Power iteration with two-sided bounds for the transverse-field Ising model on a star with four arms

The bonds ⟨ij⟩ are 1–2, 1–3, 1–4, 1–5. With Pauli matrices, H = Σ J ZᵢZⱼ − Σ h Xᵢ. Enclose the lowest eigenvalue E₀ for
  (a) J = −2; h = 3 on site 1 and 4 elsewhere
  (b) J = 1; h = 2 on site 1 and 1 elsewhere

Bounds are rounded outwards (lower ones down, upper ones up). Percentages come from the rounded numbers as printed.

(a) No off-diagonal element is positive, so by Perron–Frobenius some ground state is nonnegative and has every symmetry. Up to the site permutations (2 3 4 5) and (2 3), and flipping all spins, the amplitudes (with their weights) are ψ₁ on ↑↑↑↑↑ (2), ψ₂ on ↓↑↑↑↑ (2), ψ₃ on ↑↓↑↑↑ (8), ψ₄ on ↓↓↑↑↑ (8), ψ₅ on ↑↓↓↑↑ (12). The weight w counts the configurations that share an amplitude. H is symmetric for the squared norm Σ wψ², and ⟨H⟩ = Σ wψ(Hψ)/Σ wψ². On the amplitudes, H acts as
  (Hψ)₁ = −8ψ₁ − 3ψ₂ − 16ψ₃
  (Hψ)₂ = −3ψ₁ + 8ψ₂ − 16ψ₄
  (Hψ)₃ = −4ψ₁ − 4ψ₃ − 3ψ₄ − 12ψ₅
  (Hψ)₄ = −4ψ₂ − 3ψ₃ + 4ψ₄ − 12ψ₅
  (Hψ)₅ = −8ψ₃ − 8ψ₄ − 3ψ₅

For any positive ψ, E₀ lies between the least and the greatest ratio Hψ/ψ (Collatz–Wielandt), taken entry by entry. A well-chosen constant minus H amplifies the ground state. Apply −H repeatedly, removing common factors. Each row gives valid bounds, rounded outwards, with the first entry that sets each, and the best are kept:
ψ | Hψ | least ratio | greatest ratio
(1, 1, 1, 1, 1) | (−27, −11, −23, −15, −19) | −27.0000 (ψ₁) | −11.0000 (ψ₂)
(27, 11, 23, 15, 19) | (−617, −233, −473, −281, −361) | −22.8519 (ψ₁) | −18.7333 (ψ₄)
(617, 233, 473, 281, 361) | (−13203, −4483, −9535, −5559, −7115) | −21.3988 (ψ₁) | −19.2403 (ψ₂)
The last ψ has ⟨H⟩ = −97780832/4855328 ≤ −20.1388.

Hence −21.3988 ≤ E₀ ≤ −20.1388, a gap of 10% of the trial energy's depth below the best unsymmetrized configuration (at −8). Numerically (uncertified) E₀ ≈ −20.1676, so the lower bound has 98% of the slack.

(b) Now
  (Hψ)₁ = 4ψ₁ − 2ψ₂ − 4ψ₃
  (Hψ)₂ = −2ψ₁ − 4ψ₂ − 4ψ₄
  (Hψ)₃ = −ψ₁ + 2ψ₃ − 2ψ₄ − 3ψ₅
  (Hψ)₄ = −ψ₂ − 2ψ₃ − 2ψ₄ − 3ψ₅
  (Hψ)₅ = −2ψ₃ − 2ψ₄ − 2ψ₅

Apply 2 − H repeatedly:
ψ | Hψ | least ratio | greatest ratio
(1, 1, 1, 1, 1) | (−2, −10, −4, −8, −6) | −10.0000 (ψ₂) | −2.0000 (ψ₁)
(2, 6, 3, 5, 4) | (−16, −48, −18, −34, −24) | −8.0000 (ψ₁) | −6.0000 (ψ₃)
(5, 15, 6, 11, 8) | (−34, −114, −39, −73, −50) | −7.6000 (ψ₂) | −6.2500 (ψ₅)
(44, 144, 51, 95, 66) | (−316, −1044, −330, −634, −424) | −7.2500 (ψ₂) | −6.4242 (ψ₅)
(101, 333, 108, 206, 139) | (−694, −2358, −714, −1378, −906) | −7.0811 (ψ₂) | −6.5179 (ψ₅)
The last ψ has ⟨H⟩ = −6109664/906832 ≤ −6.7373.

Hence −7.0811 ≤ E₀ ≤ −6.7373, a gap of 13% of the trial energy's depth below the best unsymmetrized configuration (at −4). Numerically E₀ ≈ −6.7527, so the lower bound has 96% of the slack.